Classical Heisenberg spins on the pyrochlore lattice, with J₁, J₂ and J₃

The infinite pyrochlore lattice has sites (0,0,0), (1,1,0), (1,0,1), (0,1,1), repeated with periods (2,2,0), (2,0,2) and (0,2,2), with metric R² = x² + y² + z². Each site has a classical unit vector S in three dimensions, and H = Σ J Sᵢ·Sⱼ, counting each pair once, with couplings labelled by symmetry class.

class | R² | example | pairs per site
1 | 2 | (0,0,0) to (1,1,0) | 3
2 | 6 | (0,0,0) to (2,−1,1) | 6
3 | 8 | (0,0,0) to (−2,2,0), no site at its midpoint | 3

Bound the ground-state energy per site, E₀, for (J₁, J₂, J₃) = (5, −2, 2), (3, 1, 1), (−5, 2, −1) and (5, 3, 1).

Decimal bounds are rounded outwards (lower ones down, upper ones up). Gaps come from the printed bounds.

The Luttinger–Tisza method relaxes |S| = 1 on every site to ⟨|S|²⟩ = 1 on average. The energy is then a quadratic form in Fourier modes, so E₀ ≥ min λ(k), where λ is the lowest eigenvalue of Λ = ½ Σ J e^(ik·r), summed over the separations r from one sublattice to another. Here k·r = ux + vy + wz, and the sublattices are those of (0,0,0), (0,1,1), (1,0,1) and (1,1,0). The nonzero upper entries are
Λ₁₁ = J₃(cos(2u−2w) + cos(2u−2v) + cos(2v−2w))
Λ₁₂ = J₁ cos(v+w) + J₂(cos(2u+v−w) + cos(2u−v+w))
Λ₁₃ = J₁ cos(u+w) + J₂(cos(u+2v−w) + cos(u−2v−w))
Λ₁₄ = J₁ cos(u+v) + J₂(cos(u−v+2w) + cos(u−v−2w))
Λ₂₂ = J₃(cos(2u+2v) + cos(2u+2w) + cos(2v−2w))
Λ₂₃ = J₁ cos(u−v) + J₂(cos(u+v+2w) + cos(u+v−2w))
Λ₂₄ = J₁ cos(u−w) + J₂(cos(u+2v+w) + cos(u−2v+w))
Λ₃₃ = J₃(cos(2u+2v) + cos(2u−2w) + cos(2v+2w))
Λ₃₄ = J₁ cos(v−w) + J₂(cos(2u+v+w) + cos(2u−v−w))
Λ₄₄ = J₃(cos(2u+2w) + cos(2u−2v) + cos(2v+2w))

Symmetric points of the zone, with some exact eigenvalues, are:
k₁ = (0°, 0°, 0°): 3J₃ − J₁ − 2J₂ (×3), 3J₁ + 6J₂ + 3J₃
k₂ = (90°, 0°, 0°): J₁ − 2J₂ − J₃ (×2), 2J₂ − J₁ − J₃ (×2)
k₃ = (90°, 45°, 0°): J₁ − 2J₂ − J₃ (×2), 2J₂ − J₁ − J₃ (×2)
k₄ = (45°, 45°, 45°): −J₁ − J₃ (×2), 2J₁ − J₃, 3J₃

For (5, −2, 2), in terms of each class's mean C = ⟨Sᵢ·Sⱼ⟩, the energy per site is E = 15C₁ − 12C₂ + 6C₃ ≥ −33. A squared sum of the spins a, b, c, … of a cluster is never negative, and averaging it over the cluster's symmetry images constrains these means. Brackets give the classes of its pairs. Elaborate squares can do better than simple ones, but are listed only where they match the best bound from λ.
On the regular tetrahedron a (0,0,0), b (1,1,0), c (1,0,1), d (0,1,1) [all pairs in class 1], ⟨|a + b + c + d|²⟩ = 4 + 12C₁, so L₁ = 1 + 3C₁ ≥ 0.
On the 6-site cluster a (1,1,0), b (2,2,0), c (1,0,1), d (0,1,1), e (2,0,2), f (0,2,2) [ab, ac, ad, cd, ce, df in class 1; ae, af, bc, bd, cf, de in 2; be, bf, ef in 3], ⟨|a − b + c + d − e − f|²⟩ = 6 − 12C₂ + 6C₃, so L₂ = 1 − 2C₂ + C₃ ≥ 0. So E + 11 = 5L₁ + 6L₂ ≥ 0.
In floating point, λ = 5, −11, −11, −7 at the symmetric points. The least found is −11, at k₂ and k₃.
Coplanar spins at azimuth k·r + φ on the site at r (one φ for each sublattice), with k = (180°, 0°, −90°), φ = (0°, 0°, 0°, 0°), all at polar angle 90° (as whenever none is given), have C = (−1/3, 1/3, −1/3) and E = −11. So E₀ = −11. Relative to the size of the upper bound, the gaps were 200% (bonds) and 0 (squares). The lower bound used only ⟨|S|²⟩ = 1, so it holds for every mode. The uniform mode has eigenvalue 9, so at magnetization M, E ≥ −11 + 20M², and a field h ≥ 40, which adds −hM, saturates the spins.

For (3, 1, 1), E = 9C₁ + 6C₂ + 3C₃ ≥ −18.
On the sites of L₂, ⟨|a + b + c + d + e + f|²⟩ = 6 + 12C₁ + 12C₂ + 6C₃, so L₃ = 1 + 2C₁ + 2C₂ + C₃ ≥ 0. So E + 4 = L₁ + 3L₃ ≥ 0.
Here λ = −2, −2, −2, −4 at the symmetric points. The least found is −4, at k₄.
Coplanar spins with k = (51.3°, 0°, 0°), φ = (0°, 0°, 180°, 180°) have C = (−0.083495, −0.489543, 0.187905) and E ≤ −3.1249. Noncoplanar spins with k = (45°, 45°, 45°), φ = (0°, 0°, 120°, −120°) and polar angles (0°, 107.1°, 107.1°, 107.1°) have C = (−0.33218, −0.10379, 0.08646) and E ≤ −3.3529. Coplanar spins with periods (2,0,2), (2,4,−2), (−2,4,2), pointing along [0,0,1] at (0,0,0), (1,0,1), (5,1,0), (4,1,1), (2,3,1), (1,3,2); [0,0,−1] at (1,1,0), (0,1,1), (4,0,0), (3,3,0), (5,0,1), (0,3,3); [−1,0,0] at (2,2,0), (1,2,3); [1,0,0] at (0,2,2), (3,2,1), have C = (−1/3, 0, −1/3) and E = −4. So E₀ = −4. The gaps were 350% (bonds) and 0 (squares).

For (−5, 2, −1), E = −15C₁ + 12C₂ − 3C₃ ≥ −30.
On the rectangle a (−2,1,−1), b (0,0,0), c (−2,2,0), d (0,1,1) [ac, bd in 1; ab, cd in 2; ad, bc in 3], ⟨|b + c − a − d|²⟩ = 4 − 4C₁ − 4C₂ + 4C₃, so L₄ = 1 − C₁ − C₂ + C₃ ≥ 0.
On (0,0,0), (−2,2,0), (−2,0,2) [all pairs in class 3], ⟨|a + b + c|²⟩ = 3 + 6C₃, so L₅ = 1 + 2C₃ ≥ 0.
On the regular hexagon a (1,1,0), b (2,2,0), c (1,0,1), d (3,2,1), e (2,0,2), f (3,1,2) [ab, ac, bd, ce, df, ef in 1; ad, ae, bc, bf, cf, de in 2; af, be, cd in 3], ⟨|a − b − c + d + e − f|²⟩ = 6 − 12C₁ + 12C₂ − 6C₃, so L₆ = 1 − 2C₁ + 2C₂ − C₃ ≥ 0. So E + 75/8 = (3/2)L₄ + (9/8)L₅ + (27/4)L₆ ≥ 0.
Here λ = −6, −8, −8, −9 at the symmetric points. The least found is −9, at k₄. A grid of N steps along each reciprocal period misses at most B(2π/N)²/8, where B sums bounds on Λ's second derivatives in those phases. With B = 99/4, the grids N = 8, 64, 8192 (refined only where needed, in interval arithmetic) each have the least λ = −9, and so prove E₀ ≥ −11.0, −9.030, −9.0001, in 8 s. The eigenvector at (45°, 45°, 45°) would need |S|² = (0, 4/3, 4/3, 4/3) on the sublattices.
Coplanar spins with k = (75.5°, 0°, 0°), φ = (0°, 0°, 0°, 0°) have C = (0.50025, −0.12462, −0.24975) and E ≤ −8.2499. Noncoplanar spins, optimized in the 32-site cell with periods (4,4,0), (4,0,4), (0,4,4) (directions not listed), have C = (0.65825, 0, −0.33333) and E ≤ −8.8737. So −9.0001 ≤ E₀ ≤ −8.8737. The gaps were 238% (bonds), 5.6% (squares) and 1.4% (Luttinger–Tisza).

For (5, 3, 1), E = 15C₁ + 18C₂ + 3C₃ ≥ −36.
On (2,2,0), (1,0,1), (3,1,2) [all pairs in class 2], ⟨|a + b + c|²⟩ = 3 + 6C₂, so L₇ = 1 + 2C₂ ≥ 0.
On a (1,1,0), b (2,2,0), c (1,0,1), d (0,1,1), e (2,0,2) [ab, ac, ad, cd, ce in 1; ae, bc, bd, de in 2; be in 3], L₈ = ⟨|a + b + c + d + e|²⟩ = 5 + 10C₁ + 8C₂ + 2C₃ ≥ 0. So E + 21/2 = 3L₇ + (3/2)L₈ ≥ 0.
Here λ = −8, −2, −2, −6 at the symmetric points. The least found is −9.5625, at k = (46.6°, 0°, 0°). With B = 129/4, the grids N = 8, 64, 8192 have the least λ = −9.5563, −9.5584, −9.5625, and so prove E₀ ≥ −12.1, −9.598, −9.5626, in 1 s.
Coplanar spins with k = (46.6°, 0°, 0°), φ = (0°, 0°, 180°, 180°) have C = (−0.1247250, −0.4766655, 0.2961190) and E ≤ −9.5624. So −9.5626 ≤ E₀ ≤ −9.5624. The gaps were 276% (bonds), 9.8% (squares) and 0.0021% (Luttinger–Tisza, all from the grid and rounding).